Sum-rule bounds on the polarizability of As₂

As₂ has a bond of 2.10 Å along z. Ĥ is the Coulomb Hamiltonian of 10 electrons (56 more are frozen) in 10 orbitals: 7σg² 7σu² 8σg² 4πu⁴ of Hartree–Fock (RHF) in aug-cc-pVDZ, and the 5 virtual combinations spanning their coupled response to an electric field along z. Its rounded integrals define a finite-basis problem, not the continuum one. Energies are in Eh, with totals counted from E(RHF) = −4468.352 Eh. The Fock levels are 7σg −0.866, 7σu −0.611, 8σg −0.382, 4πu −0.343, v₁ 0.012, v₂ 0.130, v₃ 0.302 and v₄ 0.537. Percentages are uncertified weights of vectors in excitations i → a of the RHF determinant (only the largest are listed).

ψ is the lowest of 2640 ¹Ag states (in D₂h). An excited state n, at ω above it, has strength s = |⟨n|Z|ψ⟩|², where Z sums the electrons' coordinates. Bound α_zz = 2Σs/ω in atomic units, from the sums m_k = Σsωᵏ, which are expectation values in ψ, and a sharp floor under ω. Bounds are rounded outwards. Widths are taken from the printed bounds; other table entries, intermediate steps and diagnostics use unrounded values.

Z takes ψ into 2540 excited ¹B₁u states, as 51% 4πu → v₁ and 38% 8σg → v₂. The lowest (98% 4πu → v₁) has ω ≥ Δ = 0.160. Both ψ and Δ come from an untimed diagonalization, and are then verified. The sums are m₀ = 14.1582, m₁ = 4.67777, m₂ = 1.65307 and m₃ = 0.690233. Putting every ω at Δ gives Unsöld's α_zz ≤ 2m₀/Δ = 28.316/0.160 ≈ 177. The mean is a₁ = m₁/m₀ = 0.33039, so by convexity α_zz ≥ 28.316/0.33039 ≈ 85.7. With the variance b₁² = m₂/m₀ − a₁² ≈ 0.00760, the worst case is a 2×2 matrix with elements a₁, b₁ and a* that has one level at Δ. That needs a* = 0.160 + 0.00760/(0.33039 − 0.160) ≈ 0.2046, so α_zz ≤ 28.316/(0.33039 − 0.00760/0.2046) ≈ 96.6. From m₃ the true element is a₂ ≈ 1.009, and 28.316/(0.33039 − 0.00760/1.009) ≈ 87.7 is a lower bound again. In general the sums through m_2k fix k Lanczos steps, and α_zz = 2m₀/(a₁ − b₁²/(a₂ − b₂²/…)). As the derivatives of 1/ω alternate in sign, this is too low when cut off after a_k (Gauss), and too high when closed by the a* that puts a pole at Δ (Radau):
k | a_k | b_k | a* | α_zz ≥ | ≤ | width/middle
1 | 0.3304 | 0.08717 | 0.2046 | 85.7 | 96.6 | 12%
2 | 1.009 | 0.5039 | 0.4757 | 87.7 | 90.1 | 2.7%
3 | 1.462 | 0.7146 | 0.6776 | 88.13 | 88.85 | 0.81%
4 | 1.516 | 0.8711 | 1.065 | 88.29 | 88.61 | 0.36%
5 | 1.965 | 0.9223 | 1.106 | 88.38 | 88.53 | 0.17%
6 | 2.237 | 0.9221 | 0.9113 | 88.427 | 88.485 | 0.066%
7 | 2.679 | 1.061 | 0.7974 | 88.437 | 88.457 | 0.023%

The 7 steps take 62 ms. At k = 2, Gauss puts the rounded strengths 13.94 at 0.319 and 0.22 at 1.020, and Radau 0.97 at 0.160, 13.10 at 0.337 and 0.08 at 1.318. The uncertified spectrum's main lines are 1.96 at 0.249 (72% 4πu → v₁) and 11.9 at 0.330 (72% 8σg → v₂). Radau's pole at Δ gives 14% of its bound, but that level is dark. The upper side has 69% of the unrounded slack. The oscillator strengths sum to 2m₁ = 9.36, against 10 active electrons.

For comparison, coupled Hartree–Fock with all electrons and all of aug-cc-pVDZ gives α_zz = 91.0 (uncertified). At a frequency ν < 0.160, 2/ω becomes 1/(ω − ν) + 1/(ω + ν). At k = 7, the ν² coefficient of α_zz lies in [912.9, 920.1], and α_zz(ν) in:
ν | k = 1 | k = 2 | k = 7
0.048 | [87.5, 101.2] | [89.7, 92.9] | [90.596, 90.636]
0.096 | [93.6, 121.5] | [96.3, 103.8] | [97.81, 98.02]
0.14 | [104, 227] | [108, 147] | [111.4, 113.7]